Is there a gap in a qutrit chain with the moves 11 ↔ 20 and 12 ↔ 21?

Each site of an infinite chain has the states |0⟩, |1⟩, |2⟩, and H = Σhᵢ, where hᵢ acts on 2 consecutive sites as 3P₁ + P₂ + P₃, with orthogonal projectors on
P₁: |11⟩ − 3|20⟩
P₂: |12⟩ − 2|21⟩
P₃: |10⟩
Bound Δ, the infimum of the positive spectrum over all finite defects and domain walls between zero-energy states.

All bounds are rounded outwards (lower ones down, upper ones up). The percentage width comes from the printed bounds.

The moves conserve the count N(1) + 2N(2). Up to period 3, the repeating patterns on which no term acts are 0 and 2.

Upper bounds. H maps a finite defect in such patterns only to other shapes and positions of it, and any positive level among these is at least Δ (z is the Bloch phase per step, tried at ±1). A search of hundreds of defects for low levels gave these examples:
- …000 1 000… cannot move. On it H = 1.
- …000 2 000… and …000 11 000… form a closed class, which stays in place. On it 10H = [[27,−9], [−9,13]]. Here the lowest level is (20 − √130)/10 ≤ 0.8599.
- …222 1 222… only hops, in steps of 1. On it 5H = 5 − 2z − 2z⁻¹. At z = 1 this is 1/5.
- …000 111 222… reaches more than 1000 shapes. Keeping 3, 10, 40, 200, 1000 of them, always adding the narrowest neighbour (widths up to 3, 4, 6, 10, 18), and minimizing ⟨H²⟩/⟨H⟩, which ignores zero modes, gives Δ ≤ 1.01, 0.424, 0.113, 0.00762, 0.0069909.

On 3 sites, h₁+h₂ splits the strings on which it acts into connected classes:
010 (and 3 more with this spectrum): 1
011 020: [[3,−9], [−9,27]]/10, eigenvalues 0, 3
012 021: [[1,−2], [−2,4]]/5, eigenvalues 0, 1
110 200: [[13,−9], [−9,27]]/10, characteristic polynomial 10x² − 40x + 27, eigenvalues (20 − √130)/10, (20 + √130)/10
111 120 201 210: [[6,−9,−9,0], [−9,29,0,−4], [−9,0,27,0], [0,−4,0,18]]/10, characteristic polynomial 500x⁴ − 4000x³ + 10285x² − 8430x + 81, eigenvalues 0.00972, 1.70, 2.84, 3.45
112 121 202 211 220: [[5,−4,−9,0,0], [−4,10,0,−4,0], [−9,0,27,0,0], [0,−4,0,11,−9], [0,0,0,−9,27]]/10, characteristic polynomial x(1250x⁴ − 10000x³ + 26925x² − 27300x + 8343), eigenvalues 0, 0.537, 1.31, 3.03, 3.12
122 212 221: [[1,−2,0], [−2,5,−2], [0,−2,4]]/5, eigenvalues 0, 3/5, 7/5

Lower bounds. Let εₘ be the least nonzero level of m consecutive terms with open ends. Terms more than 1 apart commute, so their products are ≥ 0, and ‖h‖ ≤ 3. Squaring the block and adding its translates, as Knabe did, then gives Δ ≥ (mεₘ − 3)/(m − 1), which no length below makes positive. More flexibly, a semidefinite program makes Σᵢⱼhᵢhⱼ/(m − |i − j|) − γΣhᵢ/m + Y⊗1 − 1⊗Y ≥ 0 on the block, where Y acts on the excited states of m − 1 terms, within each class of strings that they connect. Over all translates Y cancels and only distant products are missing, so H² ≥ γH and Δ ≥ γ.
m | largest matrix | εₘ ≥ | in the class of | unknowns in Y | γ | seconds
2 | 5 | 0.00972 | 111 | 3 | fails (≈ −0.18) | 0.02
3 | 12 | 0.00757 | 1112 | 32 | 0.00458 | 0.1
4 | 30 | 0.00713 | 11122 | 227 | 0.006937 | 0.3
5 | 76 | 0.00702 | 111222 | 1508 | 0.0069853 | 2
6 | 196 | 0.00699 | 1112222 | – | not run | 0.3

What mattered at m = 5. Each version of that inequality is limited by a worst block state (uncertified), whose products at distance 0, 1, … add up to about the best γ, in units of its energy. With Y = 0 it has 52, 47, 1, <1, ≈0% of its energy on successive terms, whereas Y forces equal shares.
version | % of its energy in the leading parts of h | products by distance | γ
Y = 0 | P₂: 54, P₃: 42, P₁: 4 | 1.092, −1.354, 0.001, ≈0, ≈0 | none
no products beyond distance 1 | P₂: 59, P₃: 39, P₁: 2 | 1.045, −1.099 | none
full | P₂: 54, P₃: 43, P₁: 3 | 1.0690, −1.0628, 0.0007, ≈0, ≈0 | 0.0069853

So 0.0069853 ≤ Δ ≤ 0.0069909, a width of 0.080% of the upper bound.